Lower bounds from spin-reflection positivity for an 11-site piece of the triangular lattice in the attractive Hubbard model

The sites, with one orbital each, lie on a triangular grid:

   1   2   3
 4   5   6   7
   8       9
    10  11

The 18 nearest-neighbour bonds are 1–2–3, 4–5–6–7, 10–11, 1–4, 1–5, 2–5, 2–6, 3–6, 3–7, 4–8, 5–8, 6–9, 7–9, 8–10 and 9–11. The Hamiltonian is H = −t Σ hᵢⱼ + U Σ nᵢ↑nᵢ↓, where hᵢⱼ = Σσ (c†ᵢσ cⱼσ + h.c.) hops along a bond. Here t = −1 and U = −1, so energies are in units of |t|.

E(N) is the lowest energy of this finite lattice model with N electrons. We certify E(10) and its even neighbours.

Bounds are rounded outwards (lower ones down, upper ones up), unless marked ≈. Differences and percentages come from the printed numbers, and errors marked < are rounded up.

Every multiplet of 10 electrons has a state with five of each spin. Its amplitudes form a 462×462 matrix W, indexed by the up and down occupations a and b. H acts as L(W) = TW + WT + D∘W, where T is the one-body operator for five spinless fermions, ∘ multiplies entries and D(a, b) = −a·b. So D is minus a Gram matrix.

Replacing a Hermitian W by |W| can't raise that term and changes no other, so some lowest state has W₀ ⪰ 0 (Lieb). If W ≻ 0 and L(W) ⪰ eW, then E(10) tr(W₀W) = tr(W₀L(W)) ≥ e tr(W₀W). This matrix form of Barta's bound needs only 462×462 factorizations for 213,444 amplitudes. The one-electron levels are −2.208, −1.917, −1.537, −1.398, −1, −0.344, 0.363, 0.373, 1.625, 2.372 and 3.671. W = 1 has L(W) = 2T − 5, so the lowest five give e ≈ 2×(−8.060) − 5 = −21.120. The best determinant found gives −18.41523 and a converged Lanczos vector −18.58188. Errors below are measured from the latter, as shares of the correlation energy between the two, 0.16665.

The matrix exp(−βT) is a number-projected BCS state, and multiplying its entries by exp(−gD), a Gutzwiller factor, keeps it positive. With tr W² = 1 and δ = 10⁻⁷ added to the diagonal, the largest e and the Rayleigh quotient bracket E(10) (a dash is below −100):

β | g = 0 | g = 0.05 | g = 0.1 | g = 0.2 | g = 0.3
0.3 | [−19.7, −13.6] | [−19.7, −13.3] | [−19.8, −13.1] | [−19.8, −12.6] | [−19.9, −12.0]
0.5 | [−19.20, −15.9] | [−19.24, −15.7] | [−19.29, −15.6] | [−19.38, −15.1] | [−19.47, −14.6]
0.7 | [−26.3, −17.0] | [−18.99, −16.9] | [−19.03, −16.8] | [−19.13, −16.5] | [−19.22, −16.1]
1.5 | [–, −18.30] | [−42, −18.33] | [−21.6, −18.34] | [−18.75, −18.26] | [−18.84, −18.08]
3 | [–, −18.43] | [−56, −18.502] | [−38, −18.543] | [−32, −18.549] | [−30, −18.45]
10 | [–, −18.41] | [–, −18.482] | [–, −18.528] | [–, −18.545] | [–, −18.46]

The best lower bound here, at β = 1.5 and g = 0.2, errs by 101%, and the best upper bound, at β = 3 and g = 0.2, by 20%. The latter state's own lower bound is worse than that of W = 1. Lanczos vectors grown from W = 1 needn't be positive, so δ is tuned for their lower bounds.

steps | least eigenvalue of W | δ | E(10) ≥ | error | E(10) ≤ | error
4 | −0.04 | 0.1 | −19.78 | 719% | −15.546 | >1000%
8 | −0.02 | 0.1 | −18.94 | 215% | −18.191 | 235%
12 | −0.008 | 0.1 | −18.84 | 155% | −18.545 | 22%
16 | −9×10⁻⁴ | 0.1 | −19.18 | 359% | −18.5796 | 1.4%
24 | −3×10⁻⁵ | 3×10⁻⁴ | −18.594 | 7.3% | −18.58188 | <0.007%
32 | −2×10⁻⁶ | 3×10⁻⁵ | −18.5837 | 1.1% | −18.58188 | <0.007%

After 77 Lanczos steps, W's eigenvalues begin 0.978, 0.118, 0.084, 0.076 and 0.063. With δ = 10⁻⁷ it proves −18.58190 ≤ E(10) ≤ −18.58188, in 0.8 s. Other sectors go the same way.

N | size of W | free electrons | E(N) ≥ | E(N) ≤ | E(N) − E(N − 2)
4 | 55 | −8.250 | −8.7744 | −8.7743 | –
6 | 165 | −11.324 | −12.3864 | −12.3863 | [−3.6121, −3.6119]
8 | 330 | −14.120 | −15.8718 | −15.8717 | [−3.4855, −3.4853]
10 | 462 | −16.120 | −18.5819 | −18.5818 | [−2.7102, −2.7100]
12 | 462 | −16.808 | −20.3231 | −20.3230 | [−1.7413, −1.7411]
14 | 330 | −16.082 | −20.8237 | −20.8236 | [−0.5007, −0.5005]

So at N = 10 the next pair costs 0.9687 to 0.9691 more than the last, against 1.312 for free electrons.